Exactly solvable pieces for the spin-1/2 Heisenberg model on the J₁–J₂–J₃ simple cubic lattice, J = (−1, 1/3, 1)

Spins 1/2 sit on the infinite J₁–J₂–J₃ simple cubic lattice. Its 3D cell has one site (A), and A(1,0,0) is A shifted by (1,0,0) cells. Each cell's 13 bonds form three symmetry classes:
class 1, J₁ = −1: A–A(1,0,0), A–A(0,1,0), A–A(0,0,1) (first neighbours, making a connected net)
class 2, J₂ = 1/3: A–A(1,1,0), A–A(1,−1,0), A–A(1,0,1), A–A(1,0,−1), A–A(0,1,1), A–A(0,1,−1) (second neighbours, making separate nets)
class 3, J₃ = 1: A–A(1,1,1), A–A(1,1,−1), A–A(1,−1,1), A–A(1,−1,−1) (third neighbours, making separate nets)
H = Σ J Sᵢ·Sⱼ counts each bond once, with ħ = 1. Bound the ground-state energy per site, e.

Decimal bounds are rounded outwards (lower ones down, upper ones up). Gaps and percentages come from the printed numbers.

Let cₖ be the mean of ⟨S·S⟩ over class k. The classes have 3, 6 and 4 bonds per site, so e = −3c₁ + 2c₂ + 4c₃. An operator inequality on a small piece, averaged over its symmetry copies, constrains c₁, c₂ and c₃ in any state. Minimizing e under such constraints gives a lower bound. A piece's sites are numbered as listed, and a sum of spins shares its letter with its quantum number.

Single bonds allow −3/4 ≤ c₁, c₂, c₃ ≤ 1/4, so e ≥ −21/4, with the optimum c = (1/4, −3/4, −3/4).

Stars.
(a) On the eight-arm star {A, A(1,1,1), A(1,1,−1), A(1,−1,1), A(1,−1,−1), A(−1,1,1), A(−1,1,−1), A(−1,−1,1), A(−1,−1,−1)}, K = S₂+…+S₉ and T = S₁+K give S₁·K = (1/2)T(T+1) − (1/2)K(K+1) − 3/8, with minimum −5/2 at (K, T) = (4, 7/2) (next −2 at (3, 5/2), then −3/2 at (2, 3/2)). Its eight bonds of class 3 give 8c₃ ≥ −5/2, which the last optimum's −6 violates.
(b) On the 20-arm star {A, A(1,1,0), A(1,−1,0), A(−1,1,0), A(−1,−1,0), A(1,0,1), A(1,0,−1), A(−1,0,1), A(−1,0,−1), A(0,1,1), A(0,1,−1), A(0,−1,1), A(0,−1,−1), A(1,1,1), A(1,1,−1), A(1,−1,1), A(1,−1,−1), A(−1,1,1), A(−1,1,−1), A(−1,−1,1), A(−1,−1,−1)}, K = S₂+…+S₂₁ and T = S₁+K give S₁·K = (1/2)T(T+1) − (1/2)K(K+1) − 3/8, with minimum −11/2 at (K, T) = (10, 19/2) (next −5 at (9, 17/2), then −9/2 at (8, 15/2)). Its twelve class-2 and eight class-3 bonds give 12c₂ + 8c₃ ≥ −11/2, which the last optimum's −15 violates.
By c₁ ≤ 1/4, (a) and (b), e = 3(−c₁) + (1/3)(8c₃) + (1/6)(12c₂ + 8c₃) ≥ −3/4 − 5/6 − 11/12 = −5/2, now at c = (1/4, −1/4, −5/16).

Simplices.
(c) On the triangle {A, A(0,0,−1), A(1,1,0)}, T = S₁+S₂+S₃ gives S₁·S₂ + S₁·S₃ + S₂·S₃ = (1/2)T(T+1) − 9/8, with minimum −3/4 at T = 1/2 (next 3/4 at 3/2). Its bonds 1–2 (class 1), 1–3 (class 2) and 2–3 (class 3) give c₁ + c₂ + c₃ ≥ −3/4, which the last optimum's −5/16 satisfies.
They gain nothing, as c = (1/4, −1/4, −5/16) still satisfies all 12 inequalities kept for these pieces. The others aren't listed here.

Complete multipartite pieces gain nothing, as c = (1/4, −1/4, −5/16) still satisfies all 100 inequalities kept for these pieces, which aren't listed here.

Pieces with weighted inner bonds.
(d) On the 7-site piece {A, A(1,0,0), A(−1,0,0), A(0,1,0), A(0,−1,0), A(0,0,1), A(0,0,−1)}, K = S₂+S₃, L = S₄+S₅, M = S₆+S₇, N = K+L+M and T = S₁+N give −2S₁·N + K·L + K·M + L·M = −T(T+1) + (3/2)N(N+1) − (1/2)M(M+1) − (1/2)L(L+1) − (1/2)K(K+1) + 3/4, with minimum −3 at (K, L, M, N, T) = (1, 1, 1, 0, 1/2) and (1, 1, 1, 1, 3/2) (next −2). Its six class-1 and twelve class-2 bonds, counted with their weights, give −12c₁ + 12c₂ ≥ −3, which the last optimum's −6 violates.
(e) On the 7-site piece {A, A(1,0,0), A(−1,0,0), A(0,1,0), A(0,−1,0), A(0,0,1), A(0,0,−1)}, K = S₂+S₃, L = S₄+S₅, M = S₆+S₇, N = K+L+M and T = S₁+N give −4S₁·N + K·L + K·M + L·M = −2T(T+1) + (5/2)N(N+1) − (1/2)M(M+1) − (1/2)L(L+1) − (1/2)K(K+1) + 3/2, with minimum −4 at (K, L, M, N, T) = (1, 1, 1, 1, 3/2) and (1, 1, 1, 2, 5/2) (next −3). Its six class-1 and twelve class-2 bonds, counted with their weights, give −24c₁ + 12c₂ ≥ −4, which the last optimum's −9 violates.
By (a), (d) and (e), e = (1/2)(8c₃) + (1/12)(−12c₁ + 12c₂) + (1/12)(−24c₁ + 12c₂) ≥ −5/4 − 1/4 − 1/3 = −11/6, now at c = (1/12, −1/6, −5/16).

Trial states give upper bounds.
Put A up, reversing with each step along the third axis. Then 1 of 3, 4 of 6 and 4 of 4 bonds are antiparallel, so c = (1/12, −1/12, −1/4) and e ≤ −17/12 < −1.4166.
On each antiparallel bond of class 2 or 3, with i up and j down, now apply exp(−2iθ SˣᵢSʸⱼ), and write s = sin θ, u = cos θ. These gates commute, and a partner of spin S shortens a site's mean spin by u^(2S). Summing 2S over a site's partners gives m = 16. With g = uᵐ⁻¹, a gated bond's ⟨S·S⟩ is multiplied by gᵢgⱼ + s(gᵢ + gⱼ), and any other's by u^(2S) for each partner that its ends don't share:
  c₁ = (1/6)u¹⁶ − (1/12)u³²
  c₂ = (1/12)u²⁴ − (1/6)u³⁰ − (1/3)su¹⁵
  c₃ = −(1/4)u³⁰ − (1/2)su¹⁵
At s = 0.07, c ≈ (0.08321, −0.09875, −0.26598) and e ≤ −1.5110.

Each row keeps the pieces above it, except in the last column. Gaps run from the exact fractions above to the −1.5110 of the gated state, relative to its magnitude.
pieces added | inequalities kept for these pieces (the strongest for each left side) | e ≥ | gap | e ≥ from these and single bonds
single bonds | 6 | −5.2500 | 247% | −5.2500
stars | 10 | −2.5000 | 65% | −2.5000
simplices | 12 | −2.5000 | 65% | −4.2500
complete multipartite pieces | 100 | −2.5000 | 65% | −2.7500
pieces with weighted inner bonds | 3137 | −1.8334 | 21% | −2.2137
The last column also rests on:
  8c₂ ≥ −2, from equal weights on the square pyramid {A(1,0,1), A, A(2,0,0), A(1,1,0), A(1,−1,0)}
  8c₃ ≥ −3, from equal weights on the complete bipartite graph of 2 + 4 sites {A, A(2,0,0), A(1,1,1), A(1,1,−1), A(1,−1,1), A(1,−1,−1)}
  −2c₁ − 2c₂ + c₃ ≥ −3/4, from weights 1 (2–3) and −2 (1–2, 1–3) on the triangle {A, A(1,0,0), A(0,1,1)}
  10c₁ + 8c₂ + 40c₃ ≥ −31/2, from weights 5 (1–3, 1–4, 1–5, 1–6, 1–7, 2–3, 2–4, 2–5, 2–6, 2–7) and 2 (3–4, 3–5, 3–6, 3–7) on the 7-site piece {A, A(2,0,0), A(1,0,0), A(1,1,1), A(1,1,−1), A(1,−1,1), A(1,−1,−1)}
  for simplices, e = 5(−c₁) + 2c₃ + 2(c₁ + c₂ + c₃) ≥ −5/4 − 3/2 − 3/2 = −17/4
  for complete multipartite pieces, e = 3(−c₁) + (1/4)(8c₂) + (1/2)(8c₃) ≥ −3/4 − 1/2 − 3/2 = −11/4
  for pieces with weighted inner bonds, e = (32/133)(−2c₁ − 2c₂ + c₃) + (115/798)(−24c₁ + 12c₂) + (25/266)(10c₁ + 8c₂ + 40c₃) ≥ −24/133 − 230/399 − 775/532 = −3533/1596
Of the inequalities kept in all rows together, 3250 aren't printed above, as no bound in the table needs them.

So −1.8334 ≤ e ≤ −1.5110. The gated state leaves slack 0.3722 in (a), 0.8165 in (d) and 0.8180 in (e). Multiplied by 1/2, 1/12 and 1/12, that is 58%, 21% and 21% of the gap of 0.3224. With e ≤ −1.5110, single bonds and the lettered inequalities force c₁ ≥ −0.080; −0.285 ≤ c₂ ≤ 0.245; −0.313 ≤ c₃ ≤ −0.231.